Seven quantum particles joined as a network of 11 bonds: bounds from springs

Seven distinguishable particles of mass 1 move in the one-dimensional continuum at zero total momentum. They are bonded along 12, 15, 23, 24, 25, 26, 34, 45, 46, 56, 67, and H = Σpᵢ²/2mᵢ + Σ_bonds v(r), with ħ = 1. Bound the ground-state energy E for v = √r and v = r⁴.

Bounds are rounded outwards (lower ones down, upper ones up), and the constants in their formulas in the safe direction. Percentages come from the printed numbers.

If the kinetic energy is at least Σap², with each p conjugate to its bond, then E is at least the sum of the lowest levels e(a) of ap² + v. The naive split divides each particle's 1/2m equally among its bonds. Any springs kr²/2 on the bonds give a split that wastes nothing: if their ground state has ⟨r²⟩ = (1/2)D on a bond, then a = kD²/2 and p = Σₗ⟨rₗ·r⟩pₗ/⟨r²⟩ (optimized Hall–Post). In the tables D, a and e are rounded down in turn, and sums count each bond of a row. For k = 1 the normal modes' z = ω² solve (z² − 7z + 9)(z⁴ − 15z³ + 76z² − 145z + 77) = 0, and are 0.849, 1.70, 2.86, 5.21, 5.30, 6.08, so Σω = ΣD ≈ 10.97.
bonds | naive a | D | a
12, 23 | 1/4 + 1/10 = 7/20 | 1.04635 | 0.54742
15, 34 | 1/4 + 1/8 = 3/8 | 1.06410 | 0.56615
24, 25 | 1/10 + 1/8 = 9/40 | 0.86758 | 0.37634
26 | 1/10 + 1/8 = 9/40 | 0.90783 | 0.41207
45 | 1/8 + 1/8 = 1/4 | 0.92450 | 0.42735
46, 56 | 1/8 + 1/8 = 1/4 | 0.93784 | 0.43977
67 | 1/8 + 1/2 = 5/8 | 1.30294 | 0.84882

For v = √r, scaling gives e(a) ≥ 1.05961 a^(1/5). The best springs obey k ∝ 1/D^(3/4), solved by iteration (0.06 s) and rounded.
bond | naive e | e at k = 1 | tuned k | D | a | e
12 (×2) | 0.858 | 0.93931 | 0.84 | 1.12852 | 0.53489 | 0.93497
15 (×2) | 0.870 | 0.94565 | 0.83 | 1.14961 | 0.54846 | 0.93966
24 (×2) | 0.786 | 0.87148 | 1 | 0.89233 | 0.39812 | 0.88135
26 | 0.786 | 0.88744 | 0.96 | 0.93810 | 0.42241 | 0.89185
45 | 0.803 | 0.89392 | 0.95 | 0.95200 | 0.43049 | 0.89523
46 (×2) | 0.803 | 0.89906 | 0.94 | 0.97130 | 0.44340 | 0.90054
67 | 0.964 | 1.02543 | 0.65 | 1.59313 | 0.82487 | 1.01958
Summing over bonds gives E ≥ 9.187 (naive), 10.11779 (k = 1) and 10.11970 (tuned k). Parabolas α + 0.867 kr²/2 that touch v lie above it, so envelope theory gives Σα + (1/2)Σω ≤ 7.164 + 5.128 × √0.867, and E ≤ 11.939. A Gaussian with variances sD has ⟨H⟩ ≤ 1.2820/s + 9.1732 s^(1/4), so E ≤ 10.208 at s = 0.628. Write it as exp(−ρ²/4s). Any function of this hyperradius ρ sees at most −0.85467∇² + 6.0518 √ρ in 6 dimensions, the operator that reproduces those terms, so E ≤ 10.182.
Thus 10.11970 ≤ E ≤ 10.182. Relative to the best upper bound, the three splits fall short by 9.8%, 0.63% and 0.61%, and the envelope misses by 17%. Tuning the springs closes 3% of the gap left at k = 1.

For v = r⁴, scaling gives e(a) ≥ 1.06036 a^(2/3). The best springs obey k ∝ D, solved by iteration (0.06 s) and rounded.
bond | naive e | e at k = 1 | tuned k | D | a | e
12 (×2) | 0.5266 | 0.70957 | 0.86 | 1.13747 | 0.55635 | 0.71727
15 (×2) | 0.5514 | 0.72567 | 0.88 | 1.15154 | 0.58345 | 0.74038
24 (×2) | 0.3922 | 0.55272 | 0.74 | 0.97847 | 0.35423 | 0.53085
26 | 0.3922 | 0.58717 | 0.78 | 1.01841 | 0.40449 | 0.57995
45 | 0.4208 | 0.60160 | 0.79 | 1.03848 | 0.42598 | 0.60031
46 (×2) | 0.4208 | 0.61320 | 0.8 | 1.04771 | 0.43907 | 0.61255
67 | 0.7751 | 0.95059 | 1 | 1.31392 | 0.86319 | 0.96129
Summing over bonds gives E ≥ 5.3701 (naive), 7.34168 (k = 1) and 7.34365 (tuned k). Parabolas α + 1.9 kr²/2 that touch v lie below it, so envelope theory gives Σα + (1/2)Σω ≥ −1.7229 + 5.0181 × √1.9, and E ≥ 5.1940. A Gaussian with variances sD has ⟨H⟩ ≤ 1.2546/s + 39.577 s², so E ≤ 7.4918 at s = 0.251. Functions of its hyperradius see at most −0.83640∇² + 0.82453 ρ⁴ in 6 dimensions, so E ≤ 7.4320.
Thus 7.34365 ≤ E ≤ 7.4320. Relative to the best upper bound, the three splits fall short by 28%, 1.2% and 1.2%, and the envelope misses by 30%. Tuning the springs closes 2% of the gap left at k = 1.